Delsarte–Yudin and Cohn–Woo three-point bounds for 52 particles on the sphere S⁴ with the softened repulsion 1/(r² + 0.3)^(3/2)

N = 52 classical particles lie on the unit sphere in ℝ⁵, and r is the chord between two. The energy E sums 1/(r² + 0.3)^(3/2) over all 1326 pairs, and E₀ is its minimum.

Bounds are rounded outwards (lower ones down, upper ones up). The percentages that pairs and triples leave or close come from the printed bounds.

With t = x·y = 1 − r²/2, a pair has f(t) = 1/(2.3 − 2t)^(3/2). The zonal polynomials of S⁴ are P₁ = t, P₂ = (5t² − 1)/4, P₃ = (7t³ − 3t)/4, P₄ = (21t⁴ − 14t² + 1)/8, P₅ = (33t⁵ − 30t³ + 5t)/8, P₆ = (429t⁶ − 495t⁴ + 135t² − 5)/64, P₇ = (715t⁷ − 1001t⁵ + 385t³ − 35t)/64, … By the addition theorem, each structure factor S_k = 1 + (1/26) Σ_pairs P_k(t) is a sum of squares. For h = Σ c_k P_k,
E = 1352 c₀ − 26 h(1) + Σ_pairs (f − h) + 26 Σ_(k≥1) c_k S_k,
so E₀ ≥ 1352 c₀ − 26 h(1) if h ≤ f and c₁, c₂, … ≥ 0.

Where should h touch f? The uniform moments are ⟨t^j⟩ = 0, 1/5, 0, 3/35, 0, 1/21, 0, … If S₁ to S_m vanished, a particle's 51 partners would have Σ t^j = 52⟨t^j⟩ − 1 = −1, 47/5, −1, 121/35, −1, 31/21, −1, … up to j = m. Rule m, the Gauss or Radau quadrature for these sums, puts w partners at each root t of a polynomial. As f's derivatives are nonnegative, its Hermite interpolant there is an h ≤ f. Each has c_k ≥ 0, and proves E₀ ≥ 26 Σ w f. The last column is the rule's own 1 + Σ w P_(m+1)(t), which no real configuration can make negative. All entries are calculated from the unrounded t and w.
m | polynomial | t (w) | f(t) | lower bound | S_(m+1)
1 | 51t + 1 | −0.020 (51) | 0.2795 | 370 | −12
2 | (t + 1)(125t − 21) | −1 (8.19), 0.168 (42.81) | 0.1121, 0.3633 | 428.2 | −12
3 | 115t² + 10t − 21 | −0.473 (24.08), 0.386 (26.92) | 0.1710, 0.5295 | 477.6 | −4.3
4 | (t + 1)(147t² − 22t − 21) | −1 (2.25), −0.310 (27.49), 0.460 (21.26) | 0.1121, 0.2003, 0.6170 | 490.82 | −3.7
5 | 112t³ + 35t² − 38t − 5 | −0.704 (9.26), −0.123 (25.04), 0.515 (16.71) | 0.1400, 0.2461, 0.6985 | 497.32 | −0.24
6 | (t + 1)(231t³ + 63t² − 77t − 9) | −1 (0.21), −0.679 (9.71), −0.111 (24.59), 0.517 (16.49) | 0.1121, 0.1429, 0.2497, 0.7025 | 497.51 | 3.4
At m = 7, 21t⁴ + 210t³ + 56t² − 70t − 9 has a root outside (−1, 1). Rule 6 has S₈ = 3.0, S₉ = −1.6, S₁₀ = 0.47, S₁₁ = 1.4, S₁₂ = 1.2. Imposing S_k ≥ 0 up to k = 22 gives 497.83.

For an explicit h of degree 6, round the nodes to −1, −0.7, −0.7, −0.1, −0.1, 0.5, 0.5 (doubled where h is tangent). Calculated unrounded and shown to 5 decimals, f's divided differences are
order 0: 0.11215, 0.14051, 0.14051, 0.25298, 0.25298, 0.67466, 0.67466
order 1: 0.09452, 0.11392, 0.18746, 0.30358, 0.7028, 1.55691
order 2: 0.06467, 0.12256, 0.19353, 0.66536, 1.42352
order 3: 0.06432, 0.11829, 0.39319, 1.26359
order 4: 0.05997, 0.22908, 0.72533
order 5: 0.11275, 0.41354
order 6: 0.20053
h = 0.11215 + 0.09452(t + 1) + 0.06467(t + 1)(t + 0.7) + 0.06432(t + 1)(t + 0.7)² + 0.05997(t + 1)(t + 0.7)²(t + 0.1) + 0.11275(t + 1)(t + 0.7)²(t + 0.1)² + 0.20053(t + 1)(t + 0.7)²(t + 0.1)²(t − 0.5)
= 0.28646 + 0.36919t + 0.38134t² + 0.42281t³ + 0.56968t⁴ + 0.53386t⁵ + 0.20053t⁶
= 0.42111 + 0.6775 P₁ + 0.68182 P₂ + 0.51894 P₃ + 0.30517 P₄ + 0.12942 P₅ + 0.02992 P₆.
Here f − h = (t + 1)(t + 0.7)²(t + 0.1)²(t − 0.5)² f⁽⁷⁾(ξ)/5040 ≥ 0, h(1) = 2.7639 and E₀ ≥ 497.4.

Could real particles follow rule 6? Call its shells A, B, C, D. The polynomials ℓ_a = Σ ℓ_ak P_k that are 1 on shell a and 0 on the others are −0.036 − 0.22 P₁ − 0.504 P₂ − 1.32 P₃, 0.2813 − 0.1612 P₁ + 2.1771 P₂ + 2.6196 P₃, 0.3747 − 0.7535 P₁ − 2.9289 P₂ − 1.8007 P₃, 0.38 + 1.1347 P₁ + 1.2558 P₂ + 0.5011 P₃. Sums of their products would be uniform averages, so a pair in shell c, at t, would carry 52 Σ ℓ_ak ℓ_bk P_k(t)/n_k − ℓ_a(1)δ_bc − ℓ_b(1)δ_ac triangles with the other sides a and b, where n_k = 1, 5, 14, 30 counts harmonics. The table uses the unrounded t and ℓ, and takes each triangle on one of its sides.
ab on c | Gram determinant | count
AA on A | −4 | 1.647
AB on A | −2.819 | −3.894
AC on A | −1.234 | 4.046
AD on A | −0.233 | −2.591
BB on A | −1.845 | 9.554
BC on A | −0.624 | −11.29
BD on A | −0.026 | 15.34
CC on A | −0.049 | 27.64
CD on A | −0.165 | 4.199
DD on A | −1.07 | −0.459
BB on B | −1.01 | −0.617
BC on B | −0.037 | 2.316
BD on B | 0.287 | 6.805
CC on B | 0.498 | 13.477
CD on B | 0.337 | 9.044
DD on B | −0.36 | 0.311
CC on C | 0.96 | 9.842
CD on C | 0.721 | 8.198
DD on C | 0.393 | 4.685
DD on D | 0.474 | 8.324
The count is negative for AB on A, AD on A, BC on A, DD on A and BB on B. The count is positive, although a negative determinant forbids the triangle, for AA on A, AC on A, BB on A, BD on A, CC on A, CD on A, BC on B and DD on B.

For three distinct particles x, y, z let u = x·y, v = x·z, p = y·z − uv and q = (1 − u²)(1 − v²). The zonal polynomials of the azimuths about x become Q₀ = 1, Q₁ = p, Q₂ = (4p² − q)/3, Q₃ = 2p³ − pq, Q₄ = (16p⁴ − 12p²q + q²)/5, Q₅ = (16p⁵ − 16p³q + 3pq²)/3, … Averaged over triples, M_k[i, j] = 50⟨u^i v^j Q_k⟩ + ⟨u^(i+j) (1 − u²)^k⟩ is positive semidefinite, by the same addition theorem, and the Gram determinant requires q ≥ p². A semidefinite program adds this up to total degree D, and interval arithmetic verifies its bound.
D | moments | nearest shells t (w) with w > 0.06, uncertified | lower bound | seconds
12 | 101 | −0.75 (6.5), −0.43 (6.4), −0.23 (3.4), −0.05 (18.7), 0.52 (15.9) | 497.87 | 2.9
14 | 146 | …, −0.29 (8.5), −0.04 (16.9), 0.23 (0.7), 0.52 (15.5), 0.64 (0.1) | 497.98 | 3.9
16 | 203 | …, −0.4 (6.1), −0.14 (14.9), 0.07 (7.3), 0.33 (0.5), 0.53 (15.1) | 498.116 | 30

The best of 1000 numerical descents has, numerically, 6 kinds of site (16 + 16 + 8 + 4 + 4 + 4), with t from −0.961 to 0.667. Its verified energy gives 498.116 ≤ E₀ ≤ 499.029. Random positions average 588.91, so the correlation energy (the amount that the upper bound saves) is 89.88. Pairs alone leave 1.3% of the correlation energy. Triples close 3.3% of that at D = 12, 12.5% at D = 14 and 23.9% at D = 16, leaving 1.0%.

At D = 16 the gain over pairs (uncertified) falls to 94% without M₀, 35% without M₁, 57% without M₂, 50% without M₃, 72% without M₄ and 70% without M₅. It stays above 95% without q ≥ p². These tests don't cover the other constraints. S₁ to S₁₀ are 0, 0, 0, 0.0013, 0, 0.34, 3.3, 1.8, 0.11, 0.44 in the relaxed optimum (where 0 means under 10⁻⁴) and 0, 0.0023, 0.00076, 0.022, 0.0030, 0.62, 3.0, 1.5, 0.21, 0.81 in the trial. On the trial, the certificate's slack comes from penalized triangles (32%), M₅ (21%), M₂ (16%), M₄ (12%), M₃ (10%), M₁ (7%) and smaller terms (2%).